Particular solutions in a convex pentagon

The vertices are A(0, 0), B(1, 0), C(6, 1), D(7, 2) and E(3, 3), anticlockwise. Enclose the lowest eigenvalues of the continuum −∇² with hard walls.

Bounds are rounded outwards (lower ones down, upper ones up), and the relative error ε is rounded up.

In polar coordinates about a corner, with θ = 0 on the next side and continuous across the polygon, write [ν] = J_ν(1.64r) sin νθ. If ν is a multiple of 180°/angle, this vanishes on both adjacent sides. The sum u of the terms below solves −∇²u = 1.64²u exactly, and is fitted to be small on the walls. Every fit starts from an accurate finite-element estimate of the level.

corner | angle | terms | r, θ at (3.4, 1.6) | value there
A | 45° | 0.01[4] | 3.758, 25.2° | 0.0033
B | 168.69° | −0.08[1.067] + 0.58[3.201] + 0.16[4.268] | 2.884, 22.4° | 0.2915
C | 146.31° | 0.22[1.230] + 0.13[2.461] − 0.38[3.691] | 2.668, 122.0° | −0.1966
D | 59.04° | −0.1[3.049] | 3.622, 20.4° | −0.0132
E | 120.96° | 1.77[1.488] − 0.25[2.976] + 0.67[4.464] | 1.456, 60.9° | 0.9090

side | u at its midpoint, corner by corner | proved bound on its size along the side
AB | 0.0077 − 0.0232 + 0.0231 = 0.0076 | 0.016
BC | 0.002 − 0.005 + 0.026 = 0.023 | 0.024
CD | −0.0002 − 0.0338 + 0.0335 = −0.0005 | 0.013
DE | −0.0026 − 0.1318 + 0.1428 = 0.0084 | 0.012
EA | −0.0698 + 0.0482 + 0.0155 = −0.0061 | 0.016

On the disc of radius 1.05 about (3.4, 1.6), the angular mean of u is 0.994 J₀(1.64r), whose square integrates to 0.994²π×1.05²(J₀² + J₁²), with J₀ = 0.385 and J₁ = 0.579 at the rim. So ‖u‖ ≥ 1.28. Then ε = (wall maximum)√area/‖u‖ ≤ 0.024√10.5/1.28 ≤ 0.061, and Moler–Payne puts a level between 1.64²/(1 ± ε), in [2.53, 2.87]. It is λ₁, since finite elements prove λ₂ ≥ 4.56. Longer sums, with the wavenumber refitted, give:

terms | relative error ε | lower | upper | time
16 | 0.012 | 2.682 | 2.748 | 0.2 s
24 | 0.0021 | 2.709 | 2.721 | 0.3 s
32 | 5.6×10⁻⁵ | 2.71491 | 2.71523 | 0.5 s
40 | 9.9×10⁻⁶ | 2.715044 | 2.715099 | 0.4 s
48 | 4.1×10⁻⁶ | 2.715060 | 2.715083 | 0.6 s

With one corner left out and all 32 terms placed at the others, ε is 0.023 without E (ν = 1.488), 0.011 without C (ν = 1.230), 0.00089 without B (ν = 1.067), 8.7×10⁻⁵ without A (ν = 4) and 6.9×10⁻⁵ without D (ν = 3.049).

Higher levels are enclosed in the same way, and numbered by finite-element bounds on their neighbours.

level | the one before ≤ | the next ≥ | ε, 48 terms | enclosure
2 | 2.72 | 6.36 | 1.6×10⁻⁵ | 4.60549 to 4.60564
3 | 4.61 | 8.44 | 3.2×10⁻⁵ | 6.44458 to 6.44500
4 | 6.45 | 8.95 | 0.00011 | 8.5768 to 8.5787